A few dressed operators in place of all of T1 and T2: 10 electrons in 8 orbitals of the molecule C=NON(C)C

The molecule C₃H₈N₂O (SMILES C=NON(C)C, with its heavy atoms numbered from the left). Bond lengths in Å: C1–N2 1.25; C1–H7 1.08. We keep 10 electrons in 8 atom-centred combinations of RHF/6-31G orbitals, and freeze the other 38. They are 1 = sp(C1→N2), 2 = sp(N2→C1), 3 = sp(C1→H7), 4 = s(H7), 5 = sp(N2), 6 = p(O), 7 = p(C1), 8 = p(N2).

H = Σ h_pq E_pq + ½ Σ (pq|rs)(E_pq E_rs − δ_qr E_ps), where E_pq = a_p†a_q + b_p†b_q, and a and b annihilate up and down electrons. Our bounds are for this finite model, defined by these rounded integrals, with h_pq = h_qp, (pq|rs) = (qp|rs) = (rs|pq) and all others zero. Repulsion integrals under 6 were replaced by their mean field. All energies are in millihartree.
h11 = −4291, h22 = −5118, h33 = −3977, h44 = −2943, h55 = −4501, h66 = −3463, h77 = −3778, h88 = −4579, h12 = −714, h13 = −160, h14 = −125, h15 = −14, h23 = 48, h24 = −57, h25 = −140, h34 = −402, h35 = −38, h45 = −13, h67 = 5, h68 = −73, h78 = −83
(11|11) = 796, (11|22) = 586, (11|33) = 649, (11|44) = 372, (11|55) = 390, (11|66) = 252, (11|77) = 611, (11|88) = 442, (22|22) = 1022, (22|33) = 427, (22|44) = 281, (22|55) = 646, (22|66) = 327, (22|77) = 425, (22|88) = 752, (33|33) = 812, (33|44) = 500, (33|55) = 311, (33|66) = 211, (33|77) = 613, (33|88) = 341, (44|44) = 820, (44|55) = 240, (44|66) = 158, (44|77) = 378, (44|88) = 246, (55|55) = 785, (55|66) = 310, (55|77) = 310, (55|88) = 659, (66|66) = 800, (66|77) = 220, (66|88) = 338, (77|77) = 611, (77|88) = 352, (88|88) = 750
(12|12) = 17, (13|13) = 65, (14|14) = 7, (15|15) = 18, (17|17) = 71, (23|23) = 8, (25|25) = 38, (28|28) = 92, (34|34) = 14, (37|37) = 70, (58|58) = 83
(11|12) = 33, (11|13) = 17, (11|14) = 26, (11|15) = −65, (11|25) = 8, (11|34) = −23, (22|12) = 21, (22|13) = 20, (22|14) = 19, (22|15) = −8, (22|23) = −44, (22|25) = 14, (22|34) = −10, (22|35) = 8, (22|45) = 7, (22|68) = −10, (22|78) = −11, (33|13) = 26, (33|14) = 6, (33|15) = −45, (33|23) = 24, (33|25) = 15, (33|35) = −11, (33|78) = −15, (44|13) = 21, (44|14) = −28, (44|15) = −14, (44|23) = 14, (44|25) = 13, (44|34) = 23, (44|35) = −6, (44|45) = −8, (55|12) = −11, (55|13) = 22, (55|14) = 10, (55|15) = 44, (55|23) = −20, (55|25) = 10, (55|45) = 11, (55|68) = −7, (55|78) = −19, (66|13) = −6, (66|14) = 8, (66|15) = 7, (66|23) = −15, (66|25) = −17, (66|34) = −6, (66|68) = −8, (77|12) = 8, (77|13) = 10, (77|14) = 14, (77|15) = −45, (77|23) = 10, (77|25) = 10, (77|34) = −10, (77|78) = −9, (88|13) = 17, (88|14) = 13, (88|15) = 19, (88|23) = −30, (88|25) = 17, (88|45) = 6, (88|68) = −6, (88|78) = −17
(12|15) = −8, (12|78) = 6, (13|14) = −7, (13|25) = 10, (13|34) = 6, (13|35) = −6, (17|18) = 9, (17|28) = 24, (17|37) = 36, (17|57) = −10, (17|58) = 11, (18|28) = 8, (18|58) = 10, (28|37) = 9, (28|38) = −7, (28|58) = 49, (37|57) = −6, (37|58) = 7, (57|58) = −6

Can we bound the energy E of the lowest singlet to within 0.4 with a few well-chosen sums of cubic operators? The variational 2-RDM (two-electron reduced density matrix) lower bound, or bootstrap, is a semidefinite program. Its unknowns are the one- and two-body moments (expectation values), and it minimizes ⟨H⟩ under conditions that the true state meets. The moments that it finds, the minimizer, need not be those of any state. They can be taken real, and averaged over spin rotations and the changes of orbitals' signs that leave H unchanged. We start with the sum rules ⟨N⟩ = 10, ⟨E_pq N⟩ = 10⟨E_pq⟩ and ⟨S²⟩ = 0, and with ⟨O†O⟩ ≥ 0 for every O that removes two electrons (the P condition), adds two (Q) or moves one (G). The three-index conditions T1 and T2 are large, so we impose them only on a few chosen operators, such as eigenvectors of their matrices at the current minimizer. Each can give a separate inequality, or a row of a small matrix, which covers their combinations too. At each step we try further conditions, shortlist them by their results, and from that list keep the cheapest that meets the target, or else the cheapest that gains at least three quarters as much as the best.

For orbital 1, say, α1 = a1†a1, β1 = b1†b1, α1′ = 1 − α1, n1 = E11, q1 = n1 − 1, S1 is its spin, and s1 projects on single occupation. A configuration lists the number of electrons in each orbital. The upper bound comes from a trial state, here the lowest singlet eigenvector, at −25231.474. Its main configurations, with their weights rounded down, are 11112211 20.6%, 02112211 11.1%, 11202211 9.8%, 20112211 5.9%, 02202211 5.7%, 11112202 5.3%. Numbers are computed in floating point unless they are called proved. Proved bounds are rounded outwards. Unproved energies and gains can be off by 1 in their last digit, as we round them so that they add up. Working uses the printed numbers, an expectation value given without working uses the unrounded moments, and a 0 may be a small number rounded.

Step 1. P, Q and G give −25238.224, which leaves a gap of 6.750. We show a few of the moments, rounded, in units of 10⁻⁴. We mostly pick ones that differ a lot from the trial state's, or that a test below depends on.
moment | meaning | trial state | minimizer
S3·S4 | spin correlation of sp(C1→H7) and s(H7) | −4275 | −4347
S3·S7 | spin correlation of sp(C1→H7) and p(C1) | 204 | 291
S3·S8 | spin correlation of sp(C1→H7) and p(N2) | −207 | −295
S4·S7 | spin correlation of s(H7) and p(C1) | −223 | −318
S4·S8 | spin correlation of s(H7) and p(N2) | 195 | 290
E25 | an electron from sp(N2) to sp(N2→C1) | 58 | 85
E31 | an electron from sp(C1→N2) to sp(C1→H7) | −219 | −217
Against the trial state, the minimizer changes the terms of H that move no electrons by −9.91. Among the others, it saves most on moving an electron from sp(C1→N2) to sp(C1→H7) (−1.06), then an electron from sp(N2) to sp(N2→C1) (−0.97), then a pair from sp(C1→N2) to sp(C1→H7) (−0.46).

Erdahl's T1 condition is ⟨O†O + OO†⟩ ≥ 0 for any sum O of products of three annihilators. The three-body terms cancel. T2 is like T1, but for products of a creator followed by two annihilators.
We count one eigenvector for each spin multiplet, and mark the quartets with a star. T1's lowest eigenvalues are −34, −34, −32, −31, −27, −25, −22, −20, −20, −19. T2's lowest eigenvalues are −56, −55, −50, −48, −47, −45, −44, −44, −43, −42.

To find the numbered tests, we scan thousands of simple three-index inequalities at the minimizer, and pick a few that it breaks, favouring short ones with a large estimated gain.

(1) This tests the amplitude for moving an electron from sp(N2) to sp(C1→H7) with the T1 operators u = a3a4a7, v = a1a4a8 and w = a4a5a7, writing (u,v) for ⟨u†v + vu†⟩.
(u,u) = ⟨α3α4α7 + α3′α4′α7′⟩ = ⟨1 − α3 − α4 − α7 + α3α4 + α3α7 + α4α7⟩ = 10000 − 5711 − 4315 − 4797 + 30 + 2801 + 1994 = 2
(v,v) = ⟨α1α4α8 + α1′α4′α8′⟩ = ⟨1 − α1 − α4 − α8 + α1α4 + α1α8 + α4α8⟩ = 10000 − 4344 − 4315 − 5461 + 1877 + 2430 + 2431 = 2618
(w,w) = ⟨α4α5α7 + α4′α5′α7′⟩ = ⟨α5′ − α4α5′ + α4α7 − α5′α7⟩ = 54 − 41 + 1994 − 25 = 1982
(u,v) = ⟨a1†a8†a7a3⟩ = −87
(u,w) = ⟨a3†a5 − a3†a5α4 − a3†a5α7⟩ = 320 − 319 − 105 = −104
(v,w) = ⟨−a1†a8†a7a5⟩ = 87
For O = 20u + v + w, (O,O) = 400(2) + 2618 + 1982 + 40(−87) + 40(−104) + 2(87) = −2066, which is impossible. The trial state gives 1306.

T2′ extends T2 by letting each of its two squares add its own single annihilators, on any of the same orbitals, to O. Three sets in braces give the orbitals for each of O's three factors. Eigenvectors halfway to the trial state are taken at the mean of its moments and the minimizer's.
A condition's cost is its number of Lagrange multipliers: one for an equation or inequality, and r(r + 1)/2 for each spin block with r rows, which makes 6304 for P, Q and G. Its gain is the rise in the bound when we add it and solve again.
To search for good orbitals for a type of condition, we estimate the gains of many choices, solve with up to three of the most promising, and list the best. Other candidates may just take the orbitals of a numbered test. In all we solve with 12 conditions, and list 11.
condition | cost | gain
lowest T1 eigenvector | 1 | 0.316
lowest T2 eigenvector | 1 | 0.567
(1) with any coefficients | 6 | 0.205
8 lowest T1 eigenvectors as separate inequalities | 8 | 1.354
8 lowest T2 eigenvectors as separate inequalities | 8 | 1.536
16 lowest T1 eigenvectors as separate inequalities | 16 | 1.477
8 lowest T1 eigenvectors as one matrix | 36 | 1.537
8 lowest T2 eigenvectors as one matrix | 36 | 1.743
8 lowest T2 eigenvectors halfway to the trial state as one matrix | 36 | 2.400
T2 on {8}†{3,4}{1,3,5} | 81 | 0.298
T2′ on the commutators [H, a_p] | 300 | 0.000
We keep the 8 lowest T2 eigenvectors halfway to the trial state as one matrix, and the gap falls to 4.350.

Step 2.
moment | meaning | trial state | minimizer
S1·S8 | spin correlation of sp(C1→N2) and p(N2) | −221 | −278
S2·S7 | spin correlation of sp(N2→C1) and p(C1) | −224 | −275
S3·S4 | spin correlation of sp(C1→H7) and s(H7) | −4275 | −4300
S4·S7 | spin correlation of s(H7) and p(C1) | −223 | −252
E31 | an electron from sp(C1→N2) to sp(C1→H7) | −219 | −225

T1's lowest eigenvalues are −25, −21, −21, −19, −17, −17, −16, −13, −13*, −11. T2's lowest eigenvalues are −36, −32, −31, −30, −28, −28, −28, −27, −27, −27. The lowest eigenvector of T2 begins 0.24 b3†b4b3 − 0.22 b4†b4b3 − 0.22 a4†b3a3 + 0.20 a3†a4b3 − 0.19 a2†a4b2. These terms carry 23% of its weight, and on their own give ⟨O†O + OO†⟩ = 672, so the small terms are what makes it negative.

(2) This tests the amplitude for moving an electron from sp(N2) to sp(C1→H7) with the T1 operators u = a3a4a7 and v = a4a5a7.
(u,u) = ⟨α3α4α7 + α3′α4′α7′⟩ = ⟨1 − α3 − α4 − α7 + α3α4 + α3α7 + α4α7⟩ = 10000 − 5705 − 4317 − 4804 + 32 + 2769 + 2024 = −1, which is already impossible
(v,v) = ⟨α4α5α7 + α4′α5′α7′⟩ = ⟨α5′ − α4α5′ + α4α7 − α5′α7⟩ = 54 − 41 + 2024 − 24 = 2013
(u,v) = ⟨a3†a5 − a3†a5α4 − a3†a5α7⟩ = 325 − 325 − 107 = −107
For O = 17u + v, (O,O) = 289(−1) + 2013 + 34(−107) = −1914, which is impossible. The trial state gives 1170. Mixing in 1914/3084 ≈ 62% of the trial state would repair it, so alone it can close at most that much of the gap.

We solve with 11 conditions, and list 10.
condition | cost | gain
lowest T2 eigenvector | 1 | 0.338
(2) alone | 1 | 0.151
8 lowest T1 eigenvectors as separate inequalities | 8 | 0.690
8 lowest T2 eigenvectors as separate inequalities | 8 | 0.870
8 lowest T1 eigenvectors halfway to the trial state as one matrix | 29 | 0.977
8 lowest T1 eigenvectors as one matrix | 36 | 0.846
8 lowest T2 eigenvectors as one matrix | 36 | 0.956
16 lowest T1 eigenvectors as one matrix | 97 | 1.108
8 lowest T2 eigenvectors in one matrix with those kept | 136 | 1.113
T2 on {1,2}†{3,4}{3,4,5} | 157 | 0.154
We keep the 8 lowest T2 eigenvectors as separate inequalities, and the gap falls to 3.480.

Step 3.
moment | meaning | trial state | minimizer
S1·S4 | spin correlation of sp(C1→N2) and s(H7) | −75 | −47
S2·S3 | spin correlation of sp(N2→C1) and sp(C1→H7) | −75 | −48
S3·S4 | spin correlation of sp(C1→H7) and s(H7) | −4275 | −4302
S3·S7 | spin correlation of sp(C1→H7) and p(C1) | 204 | 192
E31 | an electron from sp(C1→N2) to sp(C1→H7) | −219 | −213

T1's lowest eigenvalues are −15, −14, −12, −11, −10, −9.1, −8.7, −8.0, −7.7, −5.9. T2's lowest eigenvalues are −20, −19, −19, −18, −17*, −17, −16, −16, −16, −14. The lowest eigenvector of T2 begins 0.26 a3†a7b4 − 0.25 a4†a7b4 + 0.25 a3†a8b4 + 0.24 a4†a7b3 − 0.22 a3†a7b3. These terms carry 30% of its weight, and on their own give ⟨O†O + OO†⟩ = 95.

(3) This tests the amplitude for moving an electron from sp(N2) to s(H7) with the T1 operators u = a3a4a7, v = a2a3a8 and w = a3a5a7.
(u,u) = ⟨α3α4α7 + α3′α4′α7′⟩ = ⟨1 − α3 − α4 − α7 + α3α4 + α3α7 + α4α7⟩ = 6
(v,v) = ⟨α2α3α8 + α2′α3′α8′⟩ = ⟨1 − α2 − α3 − α8 + α2α3 + α2α8 + α3α8⟩ = 2519
(w,w) = ⟨α3α5α7 + α3′α5′α7′⟩ = ⟨α5′ − α3α5′ + α3α7 − α5′α7⟩ = 2754
(u,v) = ⟨−a2†a8†a7a4⟩ = −71
(u,w) = ⟨−a4†a5 + a4†a5α3 + a4†a5α7⟩ = −136
(v,w) = ⟨−a2†a8†a7a5⟩ = −82
For O = 20u + v + w, (O,O) = 400(6) + 2519 + 2754 + 40(−71) + 40(−136) + 2(−82) = −771, which is impossible. The trial state gives 1215.

We solve with 11 conditions, and list 10.
condition | cost | gain
lowest T1 eigenvector | 1 | 0.094
(3) with any coefficients | 6 | 0.030
8 lowest T1 eigenvectors as separate inequalities | 8 | 0.417
8 lowest T2 eigenvectors as separate inequalities | 8 | 0.422
8 lowest T2 eigenvectors as one matrix | 29 | 0.516
8 lowest T2 eigenvectors halfway to the trial state as one matrix | 29 | 0.604
8 lowest T1 eigenvectors as one matrix | 36 | 0.478
8 lowest T1 eigenvectors halfway to the trial state as one matrix | 36 | 0.607
T1 on {4}{1,2,3}{1,3,4} | 72 | 0.002
8 lowest T2 eigenvectors in one matrix with those kept | 277 | 0.761
We keep the 8 lowest T2 eigenvectors halfway to the trial state as one matrix, and the gap falls to 2.876.

Step 4.
moment | meaning | trial state | minimizer
s1 | sp(C1→N2) singly occupied | 5404 | 5458
s2 | sp(N2→C1) singly occupied | 5401 | 5449
S1·S2 | spin correlation of sp(C1→N2) and sp(N2→C1) | −4024 | −4065
E25 | an electron from sp(N2) to sp(N2→C1) | 58 | 70
E31 | an electron from sp(C1→N2) to sp(C1→H7) | −219 | −207
Against the trial state, the minimizer changes the terms of H that move no electrons by −3.73. Among the others, it saves most on moving an electron from sp(C1→N2) to sp(C1→H7) (−0.73), then an electron from sp(N2) to sp(N2→C1) (−0.52), then a pair from sp(C1→N2) to sp(C1→H7) (−0.28).

T1's lowest eigenvalues are −13, −11, −11, −10, −9.6, −8.0, −7.4, −7.1, −6.4, −5.9. T2's lowest eigenvalues are −19, −18, −15, −14, −14, −14, −13*, −12, −12, −12. The lowest eigenvector of T2 begins 0.36 a8†b4a4 − 0.32 a8†b3a3 + 0.28 a8†b8a8 + 0.17 a8†b2a2 + 0.17 a8†a8b7. These terms carry 37% of its weight, and on their own give ⟨O†O + OO†⟩ = 689.

condition | cost | gain
lowest T1 eigenvector | 1 | 0.114
8 lowest T1 eigenvectors as separate inequalities | 8 | 0.266
8 lowest T2 eigenvectors as separate inequalities | 8 | 0.315
16 lowest T2 eigenvectors as separate inequalities | 16 | 0.395
8 lowest T2 eigenvectors as one matrix | 29 | 0.356
8 lowest T1 eigenvectors as one matrix | 36 | 0.372
8 lowest T1 eigenvectors halfway to the trial state as one matrix | 36 | 0.430
T1 on {3,4}{2,3,4}{3,4,5} | 115 | 0.023
8 lowest T2 eigenvectors in one matrix with those kept | 468 | 0.658
We keep the 8 lowest T2 eigenvectors in one matrix with those kept, and the gap falls to 2.218.

Step 5.
moment | meaning | trial state | minimizer
S1·S4 | spin correlation of sp(C1→N2) and s(H7) | −75 | −99
S2·S3 | spin correlation of sp(N2→C1) and sp(C1→H7) | −75 | −100
S2·S4 | spin correlation of sp(N2→C1) and s(H7) | 69 | 95
E25 | an electron from sp(N2) to sp(N2→C1) | 58 | 69
E42 | an electron from sp(N2→C1) to s(H7) | 277 | 303

T1's lowest eigenvalues are −7.0, −5.0, −4.6, −4.2, −3.8, −3.7, −3.7, −2.8, −2.7, −2.5. T2's lowest eigenvalues are −12, −10, −8.8, −8.8, −8.3, −7.7, −7.5, −7.2, −7.0, −6.8. The lowest eigenvector of T2 begins 0.43 b8†b8b7 + 0.43 a8†b7a7 − 0.33 b7†b8b7 + 0.26 a8†a8b7 − 0.22 a7†a8b7. These terms carry 59% of its weight, and on their own give ⟨O†O + OO†⟩ = 326.

condition | cost | gain
8 lowest T1 eigenvectors as separate inequalities | 8 | 0.299
8 lowest T2 eigenvectors as separate inequalities | 8 | 0.372
16 lowest T1 eigenvectors as separate inequalities | 16 | 0.319
8 lowest T1 eigenvectors halfway to the trial state as one matrix | 29 | 0.401
8 lowest T1 eigenvectors as one matrix | 36 | 0.320
8 lowest T2 eigenvectors as one matrix | 36 | 0.400
8 lowest T2 eigenvectors halfway to the trial state as one matrix | 36 | 0.502
8 lowest T2 eigenvectors in one matrix with those kept | 744 | 0.550
We keep the 8 lowest T2 eigenvectors halfway to the trial state as one matrix, and the gap falls to 1.716.

Step 6.
moment | meaning | trial state | minimizer
q7 | excess electrons in p(C1) | −405 | −355
S2·S3 | spin correlation of sp(N2→C1) and sp(C1→H7) | −75 | −90
S2·S4 | spin correlation of sp(N2→C1) and s(H7) | 69 | 87
E86 | an electron from p(O) to p(N2) | 2074 | 2092
E71E73 | electrons from sp(C1→N2) to p(C1) and from sp(C1→H7) to p(C1) | −23 | −56

T1's lowest eigenvalues are −5.0, −4.6, −4.2, −3.8, −3.5, −3.0, −2.7, −2.6, −2.5, −2.1. T2's lowest eigenvalues are −7.5, −7.5, −6.9, −6.8, −6.3, −6.1, −5.9, −5.8, −5.6, −5.4.

We solve with 10 conditions, and list 9.
condition | cost | gain
8 lowest T1 eigenvectors as separate inequalities | 8 | 0.129
8 lowest T2 eigenvectors as separate inequalities | 8 | 0.183
8 lowest T1 eigenvectors as one matrix | 36 | 0.143
8 lowest T1 eigenvectors halfway to the trial state as one matrix | 36 | 0.186
8 lowest T2 eigenvectors as one matrix | 36 | 0.216
8 lowest T2 eigenvectors halfway to the trial state as one matrix | 36 | 0.307
16 lowest T1 eigenvectors as one matrix | 108 | 0.168
T1 on {2,4}{3,4}{1,2,3} | 130 | 0.009
8 lowest T2 eigenvectors in one matrix with those kept | 1084 | 0.427
We keep the 8 lowest T2 eigenvectors in one matrix with those kept, and the gap falls to 1.289.

We stop here, at our limit of six steps.

These six additions cost 1661, and fall short of the target. Leaving out each addition in turn would lose 0.000, 0.000, 0.000, 0.000, 0.000 and 0.427. For comparison, P, Q and G would leave 1.982 with all of T1 at a cost of 15792, or 0.163 with all of T2′ at a cost of 164856.

For the conditions that we kept, the Lagrange multipliers write H as a constant plus terms with nonnegative expectation values (a sum-of-squares certificate, too long to print). Rounding them and the trial state, checking in exact arithmetic and rounding the result outwards proves −25232.764 ≤ E ≤ −25231.473.
Evaluating the certificate in the trial state shows where the remaining gap is, rounded so as to add up: 0.040 in P, 0.131 in Q, 0.377 in G, 0.010 in step 4's addition and 0.731 in step 6's addition. The other conditions have under 0.001 each.